Ising model on the centred rectangular lattice: how to share the energy among clusters

The infinite centred rectangular lattice consists of the integer points (x, y) with x + y even, with metric R² = x² + 2y². Each site has a spin σ = ±1, and H = Σ J σᵢσⱼ − Σ h σᵢ, counting each pair once, with couplings labelled by symmetry class.

class | R² | example | pairs per site
1 | 3 | (0,0) to (1,1) | 2
2 | 4 | (0,0) to (2,0) | 1
3 | 8 | (0,0) to (0,2) | 1

Bound the ground-state energy per site, E₀, for (J₁, J₂, J₃, h) = (3, 1, 2, 9), (3, 1, 1, 11) and (4, 3, −2, 16).

With spatial averages M = ⟨σ⟩ and C = ⟨σᵢσⱼ⟩, the energy per site is E = 2J₁C₁ + J₂C₂ + J₃C₃ − hM. If a cluster's energy ε averages to E over its symmetry images, then E₀ ≥ min ε. Equal shares divide each coefficient by the number of such terms in the cluster. Optimized shares, from a linear program, move weight between terms that are congruent under the lattice's symmetries. Consistent marginals also allow differences of congruent products that are not in H, which average to zero too. Every bound is checked exactly on all states. The clusters need not be nested, and a site's letter also stands for its value.

sites | cluster | terms in M, C₁, C₂, C₃ | states up to symmetry
4 | a (1,−1), b (0,0), c (2,0), d (1,1) | 4, 4, 1, 1 | 9
5 | a (0,0), b (2,0), c (1,1), d (0,2), e (2,2) | 5, 4, 2, 2 | 14
8 | a (−2,0), b (0,0), c (2,0), d (−1,1), e (1,1), f (−2,2), g (0,2), k (2,2) | 8, 8, 5, 3 | 84
9 | a (1,−1), b (0,0), c (2,0), d (−1,1), e (1,1), f (3,1), g (0,2), k (2,2), l (1,3) | 9, 12, 4, 4 | 168
12 | a (0,−2), b (2,−2), c (−1,−1), d (1,−1), e (3,−1), f (0,0), g (2,0), k (−1,1), l (1,1), m (3,1), o (0,2), p (2,2) | 12, 16, 7, 7 | 1104

The 4-site cluster can be checked by hand. The table below lists its states up to symmetry, with their sums of the terms in M, C₁, C₂, C₃, and their energies.
For (3, 1, 2, 9), equal shares for (M, C₁, C₂, C₃) are (−9/4, 3/2, 1, 2), which gives ε₁ ≥ −11/2. Adding −(5/12)(a + d) + (5/12)(b + c), which averages to 0, gives ε₁′ ≥ −14/3.
For (3, 1, 1, 11), equal shares are (−11/4, 3/2, 1, 1), which gives ε₂ ≥ −11/2.
For (4, 3, −2, 16), equal shares are (−4, 2, 3, −2), which gives ε₃ ≥ −13. Adding (a + d) − (b + c), which averages to 0, gives ε₃′ ≥ −11.

abcd | sums of its terms | 4ε₁ | 3ε₁′ | 4ε₂ | ε₃ | ε₃′
++++ | 4, 4, 1, 1 | 0 | 0 | −12 | −7 | −7
+++− | 2, 0, 1, −1 | −22 | −14 | −22 | −3 | −5
++−+ | 2, 0, −1, 1 | −14 | −13 | −22 | −13 | −11
++−− | 0, 0, −1, −1 | −12 | −9 | −8 | −1 | −1
+−−+ | 0, −4, 1, 1 | −12 | −14 | −16 | −7 | −3
+−−− | −2, 0, 1, −1 | 14 | 8 | 22 | 13 | 15
−++− | 0, −4, 1, 1 | −12 | −4 | −16 | −7 | −11
−+−− | −2, 0, −1, 1 | 22 | 19 | 22 | 3 | 1
−−−− | −4, 4, 1, 1 | 72 | 54 | 76 | 25 | 25

For (3, 1, 2, 9), take σ = −1 only where y ≡ 0 mod 3 (3-site cell). Its moments (M, C₁, C₂, C₃) are (1/3, −1/3, 1, −1/3), so E₀ ≤ −14/3. The table gives a lowest state of each cluster under equal shares, and its lower bounds. Gaps, in brackets, are relative to the ordering energy (a uniformly random configuration’s energy minus this one’s), 14/3. Consistent marginals gain nothing over optimized shares on these clusters.

sites | lowest state | equal | optimized
4 | +++− | −11/2 (18%) | −14/3
5 | ++−++ | −42/5 (80%) | −6 (29%)
8 | +++−−+++ | −15/2 (61%) | −14/3
9 | ++−+−+−++ | −6 (29%) | −14/3
12 | +++++−−+++++ | −37/7 (13%) | −14/3

So E₀ = −14/3. On 4 sites equal shares pick +++−, which, averaged over the cluster's symmetries, gives ⟨b⟩ = 1 but ⟨a⟩ = 0, although these are congruent.

For (3, 1, 1, 11), take σ = −1 only at (0,0), with periods (2,2), (2,−2) (4-site cell). Its moments are (1/2, 0, 0, 0), so E₀ ≤ −11/2. Gaps, in brackets, are relative to the ordering energy, 11/2. Consistent marginals gain nothing over optimized shares on these clusters. An entry “same” repeats the bound to its left.

sites | lowest state | equal | optimized
4 | +++− | −11/2 | same
5 | ++−++ | −53/5 (93%) | −19/3 (15%)
8 | +++−−+++ | −19/2 (73%) | −11/2
9 | ++++−++++ | −59/9 (19%) | −11/2
12 | +++++−−+++++ | −136/21 (18%) | −11/2

So E₀ = −11/2. On 5 sites equal shares pick ++−++, which gives ⟨c⟩ = −1 but ⟨a⟩ = 1.

For (4, 3, −2, 16), take σ = −1 only where x ≡ 0 mod 3 (3-site cell). Its moments are (1/3, −1/3, −1/3, 1), so E₀ ≤ −11. Gaps, in brackets, are relative to the ordering energy, 11. Consistent marginals gain nothing over optimized shares on these clusters.

sites | lowest state | equal | optimized
4 | ++−+ | −13 (18%) | −11
5 | ++−++ | −83/5 (51%) | −11
8 | +++−−+++ | −15 (36%) | −11
9 | ++−−+++−+ | −23/2 (4.5%) | −11
12 | +++−++++−+++ | −275/21 (19%) | −11

So E₀ = −11.

The linear programs for the two largest clusters took 0.08 s on 9 sites and 0.8 s on 12 sites.